Three qubits on a chain with YY coupling, and one mode with transverse coupling

With Pauli matrices X, Y, Z and an untruncated oscillator a, in units of a's quantum,
H = Z₁ + Z₂ + Z₃ + 0.25(Y₁Y₂ + Y₂Y₃) + a†a + 0.4X₂(a + a†).
Bound the ground energy E from below, by sums of squares and by constraints on the ground state's moments.

Bounds are rounded outwards (lower ones down, upper ones up). Gaps and percentages come from the printed numbers, unless stated otherwise.

H is real and commutes with Z₁Z₂Z₃(−1)^(a†a) and the relabelling (3 → 1, 1 → 3). A Ritz state with up to 6 quanta gives E ≤ −3.08561819, which is S ≈ 0.0544 below the uncoupled level at −3.0312. Dropping the square A†A with A = 0.4X₂ + a leaves −0.16 + Z₁ + Z₂ + Z₃ + 0.25(Y₁Y₂ + Y₂Y₃), so E ≥ −3.1913, a gap of 1.9 S.

Any other squares A†A may be dropped too, if what remains acts on the qubits alone. Letting A combine a, a† and qubit operators of the same symmetry gives −3.0871, closing 99% of that gap. Further terms in A, the best pair first, with the runners-up in brackets:
Z₁Z₂Z₃a and Z₁Z₂Z₃a†: −3.085663, 99.96% closed (in their place, the pair with Z₂a would reach about −3.085663 and that with Z₁Z₃a −3.086835).

Pruned and rounded, such a certificate is H = R + Σ Qᵢⱼvᵢ†vⱼ, with Q positive semidefinite and given by its lower triangle:
v = (X₂, iY₂, i(Y₁Z₂ + Z₂Y₃), a, a†),
Q = [0.549; −0.5, 0.473; 0.064, −0.06, 0.009; 0.269, −0.128, 0.016, 0.963; 0.131, −0.128, 0.016, 0, 0.037].
Expanding reproduces H's terms with oscillators, here up to adjoints and relabelling:
X₂a: 0.269 + 0.131 = 0.4
a†a: 0.963 + 0.037 = 1
iY₂a: 0.128 − 0.128 = 0
iY₁Z₂a: −0.016 + 0.016 = 0
What remains is R = −1.077 + Z₁ + Z₃ + 0.122(Y₁Y₂ + Y₂Y₃) − 0.018Y₁Y₃, whose lowest eigenvalue gives E ≥ −3.093. This short version closes 93% of the first gap.

Allowing every A that is linear in the oscillator is the same as minimizing ⟨H⟩ over moments of degree 2 with all ⟨A†A⟩ ≥ 0, and gives −3.085650. An eigenstate also has ⟨[H, O]⟩ = 0, which that optimum violates. Of the most violated cases, these four gain most, with shares from unrounded bounds:
[H, X₁X₂Z₃a²] = −0.8X₁Z₃a − 2X₁X₂Z₃a² + 2i(X₁Y₂Z₃a² + Y₁X₂Z₃a²) has the mean 0.0089. Imposed alone, it closes 61% of what is left.
[H, X₁X₂a²] = −0.8X₁a − 2X₁X₂a² + 2i(X₁Y₂a² + Y₁X₂a²) − 0.5iX₁Z₂Y₃a² has the mean −0.0087. Imposed alone, it closes 60% of what is left.
[H, iY₁X₂Z₃a²] = −0.8iY₁Z₃a + 0.5Z₂Z₃a² + 2(X₁X₂Z₃a² − Y₁Y₂Z₃a²) − 2iY₁X₂Z₃a² has the mean −0.0082. Imposed alone, it closes 59% of what is left.
[H, iY₁X₂a²] = −0.8iY₁a + 0.5Z₂a² + 2(X₁X₂a² − Y₁Y₂a²) − 2iY₁X₂a² + 0.5Y₁Z₂Y₃a² has the mean 0.0083. Imposed alone, it closes 58% of what is left.
A ground state has ⟨O†[H, O]⟩ ≥ 0 as well, since O cannot lower its energy. One case limits the fourth moment:
O = a²: ⟨0.8X₂a†²a + 2a†²a²⟩ ≤ 0.

In the table O runs over the products whose commutator fits the degree, and ⟨Oᵢ†[H, Oⱼ]⟩ is a positive matrix. A row keeps the bound from a subset of its constraints if that came out higher.
constraints | moments | lower bound | gap/S | time
degree 2: squares | 67 | −3.085650 | 5.8e-4 | 30 ms
and [H, O] | 67 | −3.0856195 | 2.4e-5 | 20 ms
and O†[H, O] | 67 | −3.08561841* | 4.0e-6 | 0.4 s
degree 4: squares alone | 161 | −3.085650 | 5.8e-4 | 0.1 s
and O†[H, O] for O = a² | 161 | −3.08561822 | 5.5e-7 | 0.1 s
and [H, O] | 161 | −3.08561820* | 1.8e-7 | 0.1 s
and O†[H, O] | 161 | −3.08561820* | 1.8e-7 | 2 s
*Proved, but the solver was too inaccurate to tell whether these constraints give more.
Squares of degree 4 alone gain nothing, as their quartic terms cannot cancel. The solver's residuals are bounded with the ground state's ‖aᵏψ‖ ≤ 0.4ᵏ, which follows from taking those powers for O. Maximizing ⟨H⟩ under the last row's constraints gives E ≤ −3.0856181 with no trial state.

With ⟨H⟩ held below the Ritz bound, the sixth row encloses these moments of the equal mixture of ground states:
moment | first row's optimum (uncertified) | proved
⟨Z₁⟩ | −0.993 | [−0.9926, −0.9925]
⟨Z₂⟩ | −0.949 | [−0.9486, −0.9485]
⟨Y₁Y₂⟩ | −0.121 | [−0.1212, −0.1211]
⟨X₂a⟩ | −0.141 | [−0.1411, −0.1410]
⟨a²⟩ | 0.057 | [0.0564, 0.0565]
⟨a†a⟩ | 0.022 | [0.0214, 0.0215]